# A lower bound from sets of anticommuting Pauli strings: one C–O σ bond and one lone pair of the anion [NH-]C1=NO1 with its C–N3 bond stretched to 2.10 Å

The anion CHN₂O⁻ (SMILES [NH-]C1=NO1, with its heavy atoms numbered from the left), with its C–N3 bond stretched from 1.27 to 2.10 Å. Bond lengths in Å: C–O 1.28. We keep 4 electrons in 3 atom-centred combinations of RHF/6-31G orbitals, and freeze the other 26. They are 1 = sp(N1), 2 = sp(C→O), 3 = sp(O→C). Only the Coulomb integrals (pp|qq) are kept, and the mean field of the others is included in h.

H = Σ h_pq E_pq + ½ Σ (pq|rs) (E_pq E_rs − δ_qr E_ps), where E_pq = a†_p↑ a_q↑ + a†_p↓ a_q↓. It is defined by these rounded integrals, in units of 10 millihartree, with h_pq = h_qp and (pq|rs) = (qp|rs) = (rs|pq). Any others are zero.
h11 = −156, h22 = −147, h33 = −177, h12 = 13, h13 = −6, h23 = −62
(11|11) = 75, (11|22) = 30, (11|33) = 21, (22|22) = 81, (22|33) = 58, (33|33) = 109

Proved bounds are rounded outwards, and the gaps between them come from the printed numbers. Means, estimates and other approximate numbers below are rounded one at a time, so a list of them can miss its exact total in the last digit, and one that shows as zero may just be small. The bounds and gains that are used to compare choices come from unrounded coefficients, so a proof with rounded ones can differ from them. Choices that are combined are tuned again together, so their gains do not simply add.

The aim is to bound the lowest energy E with two up and two down electrons from below, mainly by using which terms of H anticommute.

## Pauli strings

Give each spin orbital a qubit, and write a string as its 3 up qubits, a dot and its 3 down qubits. The Jordan–Wigner mapping turns an occupation into (1 − Z)/2, and a hop a†_p a_q + a†_q a_p into (XZ…ZX + YZ…ZY)/2, running from p to q. With fixed numbers of up and down electrons, exchanging X and Y in a half that has an even number of each, as all of ours do, leaves a string's mean unchanged, and so does exchanging the two halves, in a ground state that is even or odd under reversing all spins. So we may add up the coefficients of such equivalent strings, and later use whichever of them is convenient. Then E is the mean, in that ground state, of
−304.75 + 67.5 ZII·III + 18.5 IZI·III + 43.5 IIZ·III + 15 ZZI·III + 10.5 ZIZ·III + 18.75 ZII·ZII + 15 ZII·IZI + 10.5 ZII·IIZ + 29 IZZ·III + 20.25 IZI·IZI + 29 IZI·IIZ + 27.25 IIZ·IIZ + 26 XXI·III − 12 XZX·III − 124 IXX·III

Each string P has P² = 1, so 1 ± P = (1 ± P)²/2 is a square. Bounding every string by itself gives E ≥ −304.75 − 466.75 = −771.5.

## A trial state

H is small enough to diagonalize numerically, so we use the ground state and its energy to choose a short trial state, allowing up to nine configurations and 36 determinants in all. For an upper bound, mix these configurations, where |2↑↓⟩ means a†_1↑ a†_1↓ a†_2↑ a†_3↓ acting on the vacuum, and so on:
φ1 = |2↑↓⟩ − |2↓↑⟩
φ2 = |202⟩
φ3 = |220⟩
φ4 = |↑↓2⟩ − |↓↑2⟩
φ5 = |↑2↓⟩ − |↓2↑⟩
The determinant |2↑↓⟩ has the energy −2·156 − 147 − 177 + 75 + 2·30 + 2·21 + 58 = −401. By the Slater–Condon rules, the lower triangle of ⟨φi|H + 401|φj⟩ is
φ1: 0
φ2: −124, 3
φ3: −124, 0, 71
φ4: 12, 26, 0, 82
φ5: −26, 0, −12, 124, 104
Take ψ = 45 φ1 + 50 φ2 + 31 φ3 − 9 φ4 + 8 φ5. Then ⟨ψ|H + 401|ψ⟩ = −890579 and ⟨ψ|ψ⟩ = 7801, so E ≤ −401 − 890579/7801 ≤ −515.16.

## Using the numbers of electrons

A term c P wastes |c| + c ⟨P⟩, which we work out, like the later slacks and sums of squares, from unrounded means. In ψ, the strings with only Z waste about 219.9, and the others waste 36.4. But the numbers of electrons are fixed, so
M↑ = 1 + ZII·III + IZI·III + IIZ·III
is zero. So we can add ½ (M B + B M) for any B, which is the product M B without the pairs of strings that anticommute. Each string in B adds its coefficient to all its products with a single Z, so it can reduce several of them at once. We can also subtract a product (1 ± P)(1 ± P′) of commuting strings, which is a square, and wastes little if one factor nearly vanishes in ψ. We let B have a constant, each single Z and each hop with a nonzero (pq|rr), and allow every product in which P and P′ are single Z, or are ZZ that share a Z. We expect good multiples to cancel the strings whose signs are wrong for ψ, and to leave large ones with the right sign, as the next step will need those. To find the multiples, we don't use ψ, but look ahead, and tune them for a high bound together with sets of anticommuting strings of any size, with a small penalty on the products. We keep those multiples throughout, though others may suit single strings or pairs better. With multiples that were tuned numerically, together with anticommuting sets, adding
M↑ (−9.5 − 7.75 ZII·III − 7 IZI·III − 4.75 IIZ·III − 10.75 III·ZII − 4 III·IZI − 25.25 III·IIZ)
and subtracting
8(1 + ZII·III)(1 + III·ZII) + 2(1 + IIZ·III)(1 + III·IIZ)
leaves the constant −343.75 and these strings.

| string | coefficient | mean in ψ |
| --- | --- | --- |
| ZII·III | 23.5 | −0.96 |
| IZI·III | −2 | 0.18 |
| ZZI·III | 0.25 | −0.22 |
| ZIZ·III | −2 | 0.18 |
| ZII·IZI | 0.25 | −0.18 |
| ZII·IIZ | −25.5 | 0.21 |
| IZZ·III | 17.25 | −0.96 |
| IZI·IZI | 16.25 | −0.08 |
| IZI·IIZ | −0.25 | 0.08 |
| XXI·III | 26 | −0.21 |
| XZX·III | −12 | 0.17 |
| IXX·III | −124 | 0.95 |

The products waste about 1.0. Now the strings with only Z waste about 40.4 and the others 36.4, and bounding each by itself gives E ≥ −343.75 − 249.25 = −593.

## Pairs of anticommuting strings

Two strings anticommute when the number of places at which they have different letters, neither of them I, is odd. If all the strings in A = Σ c P anticommute with each other, their cross terms cancel and A² = Σ c². So for any r ≥ √(Σ c²), r + A ≥ (r + A)²/2r ≥ 0, and the whole set costs r in place of Σ |c|. We take r to be that root, rounded up. A small term x that joins a large term z then adds only about x²/2z. So we expect a string whose mean is small to do best with a partner that is large and already has the right sign. A large string can be divided among several sets, and it is best divided in proportion to the sizes of its partners.

Searching numerically through the 24 inequivalent pairs for the best bound, and then dropping any that add little, gives these.

| set | r | slack in ψ |
| --- | --- | --- |
| 23.5 ZII·III + 15 XXI·III | 27.88 | 2.14 |
| 17.25 IZZ·III + 11 XXI·III | 20.46 | 1.57 |
| −12 XZX·III − 25.8 IXX·III | 28.46 | 1.86 |
| −2 IZI·III − 4.3 IYY·III | 4.75 | 0.29 |
| −2 ZIZ·III − 4.3 IYY·III | 4.75 | 0.29 |
| 16.25 IZI·IZI − 34.9 IYY·III | 38.5 | 3.94 |
| −25.5 ZII·IIZ − 54.7 III·IXX | 60.36 | 2.78 |

That leaves, outside any set,
0.25 ZZI·III + 0.25 ZII·IZI − 0.25 IZI·IIZ
whose sizes add up to 0.75, with a slack of about 0.63 in ψ.
Hence E ≥ −343.75 − 27.88 − 20.46 − 28.46 − 4.75 − 4.75 − 38.5 − 60.36 − 0.75 = −529.66.

## Larger sets

The same square shows that the means of anticommuting strings obey the uncertainty relation Σ ⟨P⟩² ≤ 1. The bound above, with its best shares, would be reached if each string had the mean −c/r of its set, or ±1 outside any set. A larger set can help only if those means break the relation. Repeat the numerical search, with sets of any size. Its result includes six larger sets. The table has the three with the largest r, and for comparison four random sets, cut to their three largest strings. The last column is what each would add alone to the pairs' bound (computed, not proved).

| source | strings | means that reach the bound | their sum of squares | the same sum in ψ | gain |
| --- | --- | --- | --- | --- | --- |
| the search | ZII·IIZ, III·XZX, III·IXX | 0.42, 0.42, 0.91 | 1.18 | 0.98 | 3.7 |
| the search | IZI·IZI, XXI·III, IYY·III | −0.42, −0.54, 0.91 | 1.29 | 0.96 | 3.6 |
| the search | ZII·III, XXI·III, XZX·III | −0.84, −0.54, 0.42 | 1.18 | 1.00 | 2.2 |
| random | ZZI·III, XZX·III, IXX·III | −1.00, 0.42, 0.91 | 2.00 | 0.98 | 0.2 |
| random | ZII·IZI, III·XXI, III·IYY | −1.00, −0.54, 0.91 | 2.11 | 0.98 | 0.6 |
| random | IZI·IIZ, XXI·III, IYY·III | 1.00, −0.54, 0.91 | 2.11 | 0.96 | 0.6 |
| random | IZI·IIZ, III·XZX, III·IXX | 1.00, 0.42, 0.91 | 2.00 | 0.94 | 0.2 |

In full, that search gives these sets.

| set | r | slack in ψ |
| --- | --- | --- |
| 23.5 ZII·III + 5.8 XXI·III − 2.6 XZX·III | 24.35 | 0.08 |
| 17.25 IZZ·III + 4.3 XXI·III − 1.9 XZX·III | 17.88 | 0.06 |
| −2 IZI·III + 1.6 XXI·III − 6 IYY·III | 6.53 | 0.12 |
| −2 ZIZ·III + 1.6 XXI·III − 6 IYY·III | 6.53 | 0.12 |
| 16.25 IZI·IZI + 12.7 XXI·III − 49 IYY·III | 53.17 | 2.54 |
| −25.5 ZII·IIZ − 7.5 III·XZX − 63 III·IXX | 68.38 | 1.64 |

That leaves, outside any set,
0.25 ZZI·III + 0.25 ZII·IZI − 0.25 IZI·IIZ
whose sizes add up to 0.75, with a slack of about 0.63 in ψ.
Hence E ≥ −343.75 − 24.35 − 17.88 − 6.53 − 6.53 − 53.17 − 68.38 − 0.75 = −521.34.

## Result

So −521.34 ≤ E ≤ −515.16 is proved for this Hamiltonian. The window is 6.18 wide (about 62 millihartree). Diagonalizing in floating point gives E ≈ −515.22, which isn't part of the proof.